Tangent bounds for a 3D quantum dot with 14 electrons (8 up, 6 down) at coupling 8

In the 3D continuum and in oscillator units, 14 electrons (8 up, 6 down) have H = Σ (pᵢ² + rᵢ²)/2 + Σ 8/rᵢⱼ, with 91 pairs. Bound the lowest energy E.

Final and intermediate bounds are rounded outwards (lower ones down, upper ones up), with their coefficients rounded in the safe direction. Gaps come from the printed bounds.

1. No repulsion. The shells hold 1, 3, 4 up and 1, 3, 2 down, with 18 quanta in all, so E ≥ 18 + 21 = 39.

2. One tangent. 1/r is convex in r², so 1/r ≥ 3/(2d) − r²/(2d³) for any d > 0, which leaves a solvable oscillator. The sum of rᵢⱼ² is the particle number times the sum of squared distances from the centre of mass, so only the relative modes soften, to a frequency Ω. Here Ω² = 1 − 112/d³ and the constant is 1092/d. Filling shells, the relative modes give at least (75/2)Ω. At and near the optimized d:
d = 4.9: Ω = √(1 − 112/4.9³) ≥ 0.2191 and E ≥ 3/2 + (75/2)·0.2191 + 1092/4.9 ≥ 232.5
d = 6.1: Ω = √(1 − 112/6.1³) ≥ 0.7117 and E ≥ 3/2 + (75/2)·0.7117 + 1092/6.1 ≥ 207.2

3. Onsager's smearing. Smear each electron over a ball of radius 0.41R, which can only lower the repulsion, and add an opposite ball of charge 14 and radius R at their centre of mass. The field's energy is positive, a ball's own is 0.6Q²/radius, and the big one's potential at a distance s is at least 14(3R² − s²)/(2R³). So Σ 1/rᵢⱼ ≥ C/R − Σ rᵢⱼ²/(2R³), with C = 1.5·14² − 0.3·14²·0.41² − 0.6·14² − 0.6·14/0.41 ≥ 146.0, where step 2 had 136.5.
R = 4.9: Ω = √(1 − 112/4.9³) ≥ 0.2191 and E ≥ 3/2 + (75/2)·0.2191 + 1168/4.9 ≥ 248.0

4. A determinant. Fill the unit oscillator's orbitals, labelled by Cartesian quanta: (0,0,0) (1,0,0) (0,1,0) (0,0,1) (1,1,0) (1,0,1) (0,2,0) (0,1,1) for spin up; (0,0,0) (1,0,0) (0,1,0) (0,0,1) (1,1,0) (1,0,1) for spin down. The pair distribution follows from the form factors ⟨a|e^(ik·r)|b⟩, quoted without e^(−x/2), where x = k²/2. Each mode contributes the Laguerre polynomial Lₙ(y) on the diagonal, and the squared modulus (m!/n!)y^(n−m)[Lₘ^(n−m)(y)]² between m < n quanta, with y half the square of that component of k.
Averaged over directions, the square of the diagonal form factors' sum is 196 − 168x + 48.4x² − 186x³/35 + 55x⁴/252.
Exchange removes the sum of all squared moduli, 8 + 47x²/15 − 13x³/35 + 139x⁴/1260 (spin up) and 6 + 5x²/3 + 8x⁴/315 (spin down).
Halving the rest, Σ⟨e^(ik·rᵢⱼ)⟩ = (91 − 84x + 21.8x² − 173x³/70 + 13x⁴/315)e^(−x). By Fourier transformation, xʲe^(−x) adds to ⟨rˢ⟩ the Gaussian's value times (−s/2)(1 − s/2)…(j − 1 − s/2).
In Σ⟨1/rᵢⱼ⟩ the powers of x count as 1, 1/2, 3/4, 15/8, … times √(2/π), which gives (91 − 42 + 16.35 − 519/112 + 13/48)·√(2/π) ≤ 48.661.
No particle can lose a quantum, so the centre of mass is in its ground state, and the relative motion has the oscillator energy 18 + 39/2 = 75/2, half of it kinetic.

5. The upper bound. Stretching only the relative coordinates by t gives ⟨H⟩ ≤ 3/2 + 75/(4t²) + 75t²/4 + 389.29/t. At t = 2.2, E ≤ 273.1.

Result: 248.0 ≤ E ≤ 273.1. Relative to the trial energy's rise above step 1, 234.1, the gaps are 17.3% (one tangent) and 10.7% (Onsager). The trial state's pairs have an rms distance of 2.2·√(14·(75/2)/91) ≈ 5.28 and a mean 1/r of 0.243, where step 2's tangent at d = 4.9 credits them with 0.188.

The smearing and the same determinant at other couplings, with gaps relative to the upper bound's rise above 39:
Coupling 1.6: 95.62 ≤ 3/2 + (75/2)·√(1 − 22.4/3.16³) + 233.6/3.16 ≤ E ≤ 3/2 + (75/4)(1.4² + 1/1.4²) + 77.8576/1.4 ≤ 103.43, a gap of 12.1%
Coupling 4.8: 179.79 ≤ 3/2 + (75/2)·√(1 − 67.2/4.2³) + 700.8/4.2 ≤ E ≤ 3/2 + (75/4)(1.9² + 1/1.9²) + 233.5728/1.9 ≤ 197.32, a gap of 11.1%
Coupling 12: 322.2 ≤ 3/2 + (75/2)·√(1 − 168/5.57³) + 1752/5.57 ≤ E ≤ 3/2 + (75/4)(2.5² + 1/2.5²) + 583.932/2.5 ≤ 355.3, a gap of 10.5%
Coupling 20: 450.1 ≤ 3/2 + (75/2)·√(1 − 280/6.58³) + 2920/6.58 ≤ E ≤ 3/2 + (75/4)(3² + 1/3²) + 973.22/3 ≤ 496.8, a gap of 10.2%
Coupling 40: 711.5 ≤ 3/2 + (75/2)·√(1 − 560/8.26³) + 5840/8.26 ≤ E ≤ 3/2 + (75/4)(3.7² + 1/3.7²) + 1946.44/3.7 ≤ 785.7, a gap of 9.9%